Which solvable potential comes closest to a Woods–Saxon well?

In the continuum in three dimensions, H = −21∇² + V(r), in MeV and fm, with V(r) = −50/(1 + e^((r − 5.5)/0.8)). With n radial nodes, bound the levels (n = 0, ℓ = 3), (n = 1, ℓ = 2) and (n = 0, ℓ = 4) by pointwise comparison with solvable potentials. Errors, in brackets, are relative to the binding energy.

Bounds are rounded outwards (lower ones down, upper ones up). Errors and the gap come from the printed numbers.

Let U be V plus the centrifugal term. If U − W ≥ c everywhere, min–max puts each level above c plus W's level, and U − W ≤ c puts it below. Each c is proved in interval arithmetic, for rounded parameters. Only some of the forms tried are listed. On each side the last is the best, leaving aside any that barely improves on a simpler one. Errors are measured from the middle of the node count's interval.

For n = 0, ℓ = 3, U = −50/(1 + e^((r − 5.5)/0.8)) + 252/r², and a validated node count gives −16.359 < E < −16.358.
- The Coulomb form, W = 21[s(s − 1)/r² − b/r], has the level 21[−b²/(2n + 2s)²]. With s = 4 and b = 7.48: W = 252/r² − 157.08/r and U − W ≥ −4.38, tightest at r ≈ 4.2. Adding 21[−(7.48/8)²] ≈ −18.36 gives E ≥ −22.8 (39%).
- The Morse form, W = 21[α²b²(e^(−2α(r − s)) − 2e^(−α(r − s)))], has the level 21[−α²(b − n − ½)²] if b > n + ½, on the whole line, which only lowers it. With α = 0.43, s = 3.85 and b = 2.69: W = 28.09705269[e^(−0.86(r − 3.85)) − 2e^(−0.43(r − 3.85))] and U − W ≥ −0.05, tightest at r ≈ 1.9, 4.4 and ∞. Adding 21[−(0.43·2.19)²] ≈ −18.62 gives E ≥ −18.7 (14%).
- From below, the search found no gain from moving s away from 4 in the Coulomb form.
- Kratzer, with s = 10.6 and b = 52.1: W = 2136.96/r² − 1094.1/r and U − W ≤ 112.79, tightest at r ≈ 3.7 and 6.3. Adding 21[−(52.1/21.2)²] ≈ −126.83 gives E ≤ −14.0 (14%).
- The pseudoharmonic form, W = 21[s(s − 1)/r² + b²r²], has the level 21[b(4n + 2s + 1)]. With s = 4.82 and b = 0.271: W = 386.6604/r² + 1.542261r² and U − W ≤ −76.09, tightest at r ≈ 3.5 and 5.6. Adding 21[0.271·10.64] ≈ 60.552 gives E ≤ −15.53 (5.1%).
The gap is 19%. This is how far the two best curves lie from U:
r | 2.4 | 3.3 | 4.3 | 5.4 | 6.6
probability inside r | 2% | 15% | 50% | 85% | 98%
Morse, below | 1.87 | 2.29 | 0.03 | 3.58 | 10.33
pseudoharmonic, above | 5.16 | 0.07 | 0.59 | 0.06 | 4.27

For n = 1, ℓ = 2, U = −50/(1 + e^((r − 5.5)/0.8)) + 126/r², and a validated node count gives −5.432 < E < −5.431.
- Morse, with α = 0.44, s = 3.15 and b = 3.17: W = 40.85480784[e^(−0.88(r − 3.15)) − 2e^(−0.44(r − 3.15))] and U − W ≥ −0.025, tightest at r ≈ 1.4, 4.6 and ∞. Adding 21[−(0.44·1.67)²] ≈ −11.339 gives E ≥ −11.37 (109%).
- Pseudoharmonic, with s = 3.26 and b = 0.237: W = 154.7196/r² + 1.179549r² and U − W ≤ −60.687, tightest at r ≈ 2.4 and 6.0. Adding 21[0.237·11.52] ≈ 57.335 gives E ≤ −3.35 (38%).

For n = 0, ℓ = 4, U = −50/(1 + e^((r − 5.5)/0.8)) + 420/r², and a validated node count gives −6.875 < E < −6.874.
- Morse, with α = 0.51, s = 4.14 and b = 1.85: W = 18.69403725[e^(−1.02(r − 4.14)) − 2e^(−0.51(r − 4.14))] and U − W ≥ −0.024, tightest at r ≈ 1.8, 4.6 and ∞. Adding 21[−(0.51·1.35)²] ≈ −9.955 gives E ≥ −9.98 (45%).
- Kratzer, with s = 11.8 and b = 59.6: W = 2676.24/r² − 1251.6/r and U − W ≤ 128.551, tightest at r ≈ 3.9 and 6.1. Adding 21[−(59.6/23.6)²] ≈ −133.933 gives E ≤ −5.38 (22%).
- Pseudoharmonic, with s = 5.71 and b = 0.273: W = 564.7761/r² + 1.565109r² and U − W ≤ −77.127, tightest at r ≈ 3.6 and 5.5. Adding 21[0.273·12.42] ≈ 71.204 gives E ≤ −5.92 (14%).

By these comparisons, the step from (n = 0, ℓ = 4) up to (n = 1, ℓ = 2) is between −6 and 7, which leaves their order open.